The order of the 1s 2ℓ levels of the two-electron ion with Z = 2.5

Two electrons move in continuous space around a fixed nucleus of charge 2.5. In atomic units,
H = p₁²/2 + p₂²/2 − 2.5/r₁ − 2.5/r₂ + 1/r₁₂.
Without the repulsion, the lowest ³S, the second ¹S, the lowest ³P° and the lowest ¹P° levels coincide, in the shell 1s 2ℓ. The superscripts 1 and 3 mean symmetry and antisymmetry in the positions of 1 and 2. The mark ° means odd parity. In all these sectors the continuum starts at E∞ = −3.125, the 1s energy of the one-electron ion. Prove in which order the levels lie, by enclosing their binding energies B = E∞ − E.

Bounds and intervals are rounded outwards (lower ends down, upper ends up). So are the percentages, which come from the printed intervals.

First-order perturbation theory, which proves no order, starts from B = 0.7813 and raises the energies by these amounts:
level | direct repulsion | exchange | B
³S | 0.5247 | −0.0549 | 0.3115
¹S | 0.5247 | 0.0549 | 0.2017
³P° | 0.6070 | −0.0427 | 0.2170
¹P° | 0.6070 | 0.0427 | 0.1316
It suggests the energy order ³S < ³P° < ¹S < ¹P°.

A proof needs an upper bound on one level to fall below a lower bound on another. Bazley's projection replaces 1/r₁₂ by the inverse of the matrix of r₁₂ on j hydrogenic states, which by Cauchy–Schwarz lowers every level. It bounds B for each level and for the next one of its sector:
level | j | B ≤ | next level's B ≤ | exponents of r₁, r₂ in its trial function
³S | 7 | 0.3777 | 0.1520 | (2.5, 1.3) (2.9, 2.9)
¹S | 10 | 0.3509 | 0.1460 | (2.5, 1.3) (3.8, 3.8)
³P° | 8 | 0.3184 | 0.1370 | (2.5, 1.3) (2.9, 2.9)
¹P° | 8 | 0.2981 | 0.1310 | (2.5, 1.3) (2.9, 2.9)

With ρ the bound on the next level, Temple's inequality E ≥ ⟨H⟩ − σ²/(ρ − ⟨H⟩) turns a function of small variance σ² into a lower bound, and Lehmann's method picks the best one. Rayleigh–Ritz gives the upper bound. The functions are those exponentials times angular factors and polynomials of degree up to Ω in r₁, r₂, r₁₂. Some exponents were tuned beforehand with dozens of terms, which the times leave out. Brackets give the best interval for B so far, Bazley's bound included. A level is refined, up to Ω = 11 or 380 terms, only while its interval overlaps another's, and otherwise keeps its last one.
Ω = 1 (up to 4 terms, 0.04 s): ³S [0.3247, 0.3777], ¹S [0.1369, 0.3509], ³P° [0.2804, 0.3184], ¹P° [0.2510, 0.2981]. In energy, this puts ³S below ³P° and ¹P°.
Ω = 2 (up to 12 terms, 0.08 s): ³S [0.3580, 0.3683], ¹S [0.2969, 0.3509], ³P° [0.2969, 0.3020], ¹P° [0.2746, 0.2887]. In energy, this puts ³S below ¹S; ¹S below ¹P°; ³P° below ¹P°.
Ω = 3 (up to 28 terms, 0.1 s): ¹S [0.3105, 0.3257], ³P° [0.29847, 0.29909]. In energy, this puts ¹S below ³P°.

So the energies obey ³S < ¹S < ³P° < ¹P°. Between neighbours whose order is proved, B falls by 9.0 to 16% from ³S to ¹S, 3.6 to 8.4% from ¹S to ³P° and 3.2 to 8.2% from ³P° to ¹P°. First order misplaces ³P° below ¹S. Upper bounds on the energies alone would have put, for example, ¹P° below ¹S at Ω = 1.